Is there a gap in a qutrit chain with the moves 001 ↔ 010 and 012 ↔ 021 ↔ 201?

Each site of an infinite chain has the states |0⟩, |1⟩, |2⟩, and H = Σhᵢ, where hᵢ acts on 3 consecutive sites as P₁ + P₂ + P₃, with orthogonal projectors on
P₁: 3|001⟩ − 2|010⟩
P₂: 2|012⟩ − |021⟩ − |201⟩
P₃: |102⟩
Bound Δ, the infimum of the positive spectrum over all finite defects and domain walls between zero-energy states.

All bounds are rounded outwards (lower ones down, upper ones up).

The moves conserve the counts N(1) and N(2). Up to period 3, the repeating patterns on which no term acts are 0, 1, 2, 02, 12, 002, 011, 022, 112 and 122.

Upper bounds. H maps a finite defect in such patterns only to other shapes and positions of it, and any positive level among these is at least Δ (z is the Bloch phase per step, tried at ±1). A search of hundreds of defects for low levels gave these examples:
- …111 00 111… and …111 010 111… form a closed class, which stays in place. On it 13H = [[9,−6], [−6,4]]. Here there is 1 zero mode, and the next level is 1.
- …000 1 000… only hops, in steps of 1. On it 13H = 13 − 6z − 6z⁻¹. At z = 1 this is 1/13.
- …111 000202 111… belongs to a closed class of 8 shapes, which stays in place. Here there are 2 zero modes, and the next level is at most 0.04554.
- …000 120000 222… reaches more than 1000 shapes. Keeping 3, 10, 40, 200, 1000 of them, always adding the narrowest neighbour (widths up to 7, 8, 18, 71, 338), and minimizing ⟨H²⟩/⟨H⟩, which ignores zero modes, gives Δ ≤ 0.148, 0.00995, 0.00979, 0.00979, 0.00979.

On 4 sites, h₁+h₂ splits the strings on which it acts into connected classes. Those with the lowest nonzero levels are:
0001 0010 0100: [[9,−6,0], [−6,13,−6], [0,−6,4]]/13, eigenvalues 0, 7/13, 19/13
0012 0021 0102 0201: [[106,−26,−36,−26], [−26,13,0,13], [−36,0,102,0], [−26,13,0,13]]/78, characteristic polynomial x(x − 1)(13x² − 26x + 3), eigenvalues 0, (13 − √130)/13, 1, (13 + √130)/13
0122 0212 2012 2021 2201: [[4,−2,−2,0,0], [−2,1,1,0,0], [−2,1,5,−2,−2], [0,0,−2,1,1], [0,0,−2,1,1]]/6, eigenvalues 0 (×3), 2/3, 4/3
1012 1021 1201: [[4,−2,−2], [−2,7,1], [−2,1,1]]/6, characteristic polynomial x(6x² − 12x + 5), eigenvalues 0, (6 − √6)/6, (6 + √6)/6

On 5 sites, h₁+h₂+h₃ has these lowest classes:
00012 00021 00102 00201 01002: [[106,−26,−36,−26,0], [−26,13,0,13,0], [−36,0,156,0,−36], [−26,13,0,13,0], [0,0,−36,0,24]]/78, characteristic polynomial x(169x⁴ − 676x³ + 731x² − 182x + 12), eigenvalues 0, 0.109, 0.208, 1.34, 2.35
the 10 strings connected to 00112: eigenvalues 0 (×3), 0.121, 0.308, 0.808, 1, …
00120 00210 01020 02001 02010: [[106,−26,−36,0,−26], [−26,13,0,0,13], [−36,0,102,0,0], [0,0,0,54,−36], [−26,13,0,−36,37]]/78, characteristic polynomial x(507x⁴ − 2028x³ + 2626x² − 1196x + 99), eigenvalues 0, 0.105, 0.860, 1.14, 1.89
00122 00212 01022 02012 02021 02201: [[106,−26,−36,−26,0,0], [−26,13,0,13,0,0], [−36,0,102,0,0,0], [−26,13,0,65,−26,−26], [0,0,0,−26,13,13], [0,0,0,−26,13,13]]/78, characteristic polynomial x²(117x⁴ − 468x³ + 599x² − 262x + 18), eigenvalues 0 (×2), 0.0837, 0.798, 1.20, 1.92
10012 10021 10102 10201: [[106,−26,−36,−26], [−26,13,0,13], [−36,0,102,0], [−26,13,0,91]]/78, characteristic polynomial 78x⁴ − 312x³ + 395x² − 166x + 9, eigenvalues 0.0633, 0.758, 1.24, 1.94

Lower bounds. Let εₘ be the least nonzero level of m consecutive terms with open ends. Terms more than 2 apart commute, so their products are ≥ 0, and ‖h‖ ≤ 1. Squaring the block and adding its translates, as Knabe did, then gives Δ ≥ (mεₘ − 2²)/(m − 2), which no length below makes positive. A semidefinite program also looks for a γ for which H² − γH splits into positive m-term pieces and positive distant products, so Δ ≥ γ.
m | largest matrix | εₘ ≥ | in the class of | unknowns in the program | γ | seconds
3 | 10 | 0.0632 | 10012 | 25 | fails (≈ −0.43) | 0.07
4 | 22 | 0.0467 | 000012 | 165 | fails (≈ −0.17) | 0.2
5 | 38 | 0.0171 | 0000012 | 966 | fails (≈ −0.054) | 1
6 | 93 | 0.00684 | 00000012 | 5426 | fails (≈ −0.0072) | 57

So Δ ≤ 0.00979, and none of these lower bounds is positive.